BHe⁶⁺ at a bond length of 1: finding a lower bound with a short, complete proof

An electron moves around two fixed nuclei on the z axis: A, of charge 5, at z = −0.5, and B, of charge 2, at z = 0.5. The boron nucleus is A, not B. The electron's distances are a from A and b from B. E is the ground-state energy. In atomic units, without the constant Coulomb energy between A and B,
  H = −∇²/2 + V, with V = −5/a − 2/b.
A large variational calculation gives a computed E, which guides the searches but is not used in the proofs. The task is to prove a lower bound without a basis set, and to find an upper bound.

The configurations are |a − b| ≤ 1 ≤ a + b. Let c = (a² + b² − 1)/(2ab), the cosine of the angle between the directions to A and B. The lowest state is unique and has no nodes, so it is a function of a and b. With Δ = ∇²,
  |∇a|² = 1, |∇b|² = 1, ∇a·∇b = c, Δa = 2/a, Δb = 2/b.

The local energy of φ = exp(−S) is
  W = Hφ/φ = V + ΔS/2 − |∇S|²/2.
For any state ψ of this form, integration by parts gives ⟨ψ|H − W|ψ⟩ = ∫|∇ψ − ψ∇φ/φ|²/2 ≥ 0, so E ≥ inf W (Barta's inequality). Here S must be finite inside the region. It may have cusps, but no kink across a surface, which would add a delta function to W. To be checked by hand, the proof must be short, so allow at most 30 terms in the numerator of W minus a constant, as one fraction in a and b. Limits are for ε → 0⁺. Proved bounds are rounded outwards, the window comes from the printed bounds, and its percentage is rounded up.

A beam search adds simple terms to S one at a time, within that limit, with constants sized from the variational calculation. At each step it keeps up to three forms of S, judged by their gap to the computed E and the length of the numerator, and in all it tries about 90. The steps below retrace the start of the winning form, and show in hindsight that all but the last fall short of the final bound. Each new term is compared with others that are picked afterwards, from those that do clearly worse, or from the best few of those that are too long for the search.

Start with S = αa + βb, for which
  W = (α − 5)/a + (β − 2)/b − α²/2 − β²/2 − αβc.
A search over simple configurations finds a few that bound inf W from above.
  At a = 1 + ε, b = ε (at B), εW tends to C₁ = β − 2, which must not be negative.
  At a = 0.2, b = 1.2 (on the axis, on the side of A), W is W₁ = −α²/2 − αβ − β²/2 + 5α + 5β/6 − 80/3.
So inf W ≤ W₁ + 25C₁/6 = −α²/2 − αβ − β²/2 + 5α + 5β − 35 = −45/2 − (α + β − 5)²/2. Whatever the coefficients, that is at most −22.5.

Some candidates for a term γf, with all the coefficients optimized (computed):
  f | terms in the numerator | best γ | inf W
  ln(2 − a + b) | 15 | 2.9 | −14.8
  a² | 10 | no gain (meaning under about 1% of what is left to gain)
  a/(1 + b) | 21 | −2.8 | −19.0
  (a − b)⁶ | 56 | −0.17 | −16.9
The winning form has f = ln(2 − a + b), for which Δf = −2/(a(2 − a + b)) + 2/(b(2 − a + b)) + 2(c − 1)/(2 − a + b)², so that S = αa + βb + γ ln(2 − a + b).
The winning form has one more term, (a − b)², which raises inf W to about −14.617 (computed). But no short proof is found beyond this step, so stop here.
This step's optimum has α ≈ 6.01, β ≈ −0.863 and γ ≈ 2.88, and gives inf W ≈ −14.76. To leave room to round the coefficients, aim for E ≥ −14.8. The best bound proved along the way is E ≥ −14.65, with S = 33a/5 − 3b/2 + 77 ln(2 − a + b)/20 + 3(a − b)²/20, but its proof is not short enough to check by hand.

Round the coefficients to fractions one at a time, optimizing the rest again. Repeat with larger denominators, and keep the shortest proof found. With S = 6a − 13b/15 + 29 ln(2 − a + b)/10,
  ∂S/∂a = 6 − 29/(10(2 − a + b)) = (91 − 60a + 60b)/(10(2 − a + b))
  ∂S/∂b = 29/(10(2 − a + b)) − 13/15 = (35 + 26a − 26b)/(30(2 − a + b))
  ΔS = 12/a − 26/(15b) − 29/(5a(2 − a + b)) + 29/(5b(2 − a + b)) + 29(c − 1)/(5(2 − a + b)²)
Multiply W + 14.8 by D = 1800ab(2 − a + b)², which is positive, one part at a time:
  D(V + 14.8) = −14400a − 36000b + 14400a² + 128160ab − 36000b² − 3600a³ − 108360a²b + 120960ab² − 9000b³ + 26640a³b − 53280a²b² + 26640ab³
  DΔS/2 = −2610 + 4200a + 32760b + 3630a² − 44220ab + 40590b² − 1560a³ + 13920a²b − 23160ab² + 10800b³
  D|∇S|²/2 = 9ab(91 − 60a + 60b)² + 3(35 + 26a − 26b)(91 − 60a + 60b)(−1 + a² + b²) + ab(35 + 26a − 26b)²
    = −9555 − 798a + 798b + 14235a² + 66394ab + 14235b² + 798a³ − 97258a²b + 97258ab² − 798b³ − 4680a⁴ + 42436a³b − 75512a²b² + 42436ab³ − 4680b⁴
  N = D(W + 14.8) = 6945 − 9402a − 4038b + 3795a² + 17546ab − 9645b² − 5958a³ + 2818a²b + 542ab² + 2598b³ + 4680a⁴ − 15796a³b + 22232a²b² − 15796ab³ + 4680b⁴
Put a = v + w and b = 1 − v + w, with 0 ≤ v ≤ 1 and w ≥ 0. Then
  N = 540 − 10296v − 3924w + 83832v² + 5232vw + 26316w² − 137200v³ − 1744v²w − 35088vw² + 63184v⁴ + 11696v²w²
    Its terms come closest to cancelling near v = 1, w = 0.075, so try simple squares, including some that are small there, and choose among them by linear programming:
    = 360(1 − 13v)²(1 − v)² + 102(1 − 13w)²(1 − v) + 74(1 − 9w)²(1 − v)² + 20v²(1 − 12w)² + (1 − v)²(42w + 3080v² + 3040w² + 218vw² + 218v²w² + 109v³w²) + v²(1 − v²)(736 + 109vw²) + 4 + 34v + 18w + 2v² + 44w² + 26v²w
In the final forms, every term is a product of squares and of factors that are nonnegative in the allowed ranges, so W ≥ −14.8 everywhere, and E ≥ −14.8.

For an upper bound, try ψ = P exp(−S), with S = α(a + b) and P a polynomial. With the parameters optimized (computed), a constant polynomial gives −9.680. Add up to three more terms, one at a time, for as long as each closes at least 5% of the gap to the computed E and leaves the working short.
For the first of them, 13 candidates are tried. The best, and a few of those that do clearly worse, would give:
  (a − b)⁴: −10.248
  b: −11.824
  b⁴: −14.303
  (a − b)²: −10.357
  (a − b)³: −11.498
Keep b⁴.
The other 12 are tried for the next term, and are listed in the same way:
  a²: −14.303
  a³: −14.303
  a⁴: −14.303
  b³: −14.345
  b: −14.306
Keep b³.
The other 11 are tried for the next term, and are listed in the same way:
  (a − b)⁴: −14.345
  (a + b)²: −14.350
  b²: −14.434
Keep b².

Take S = 14(a + b)/3 and P = 1 + 858b⁴ − 933b³ + 386b². By the variational principle E ≤ ⟨WP² + |∇P|²/2⟩/⟨P²⟩, where ⟨X⟩ is the mean of X with weight exp(−2S). Here
  W = V + ΔS/2 − |∇S|²/2 = −1/(3a) + 8/(3b) − 196(1 + c)/9
  P² = 1 + 772b² − 1866b³ + 150712b⁴ − 720276b⁵ + 1532865b⁶ − 1601028b⁷ + 736164b⁸
  |∇P|²/2 = b²(772 − 2799b + 3432b²)²/2
Put a = 0.5(λ + μ) and b = 0.5(λ − μ). The volume element is proportional to λ² − μ², with μ from −1 to 1 and λ from 1 to ∞. Every integrand is then a polynomial times exp(−kλ), and the integrals Aₙ of λⁿ exp(−kλ) obey Aₙ = A₀ + nAₙ₋₁/k.
With the exact means, ⟨P²⟩ ≈ 17998.8 and ⟨WP² + |∇P|²/2⟩ ≈ −259788, which proves E ≤ −14.433.

Together, −14.8 ≤ E ≤ −14.433, a window of 0.367. The continuum starts at 0, so the state is bound, and the window is at most 2.6% of its binding energy.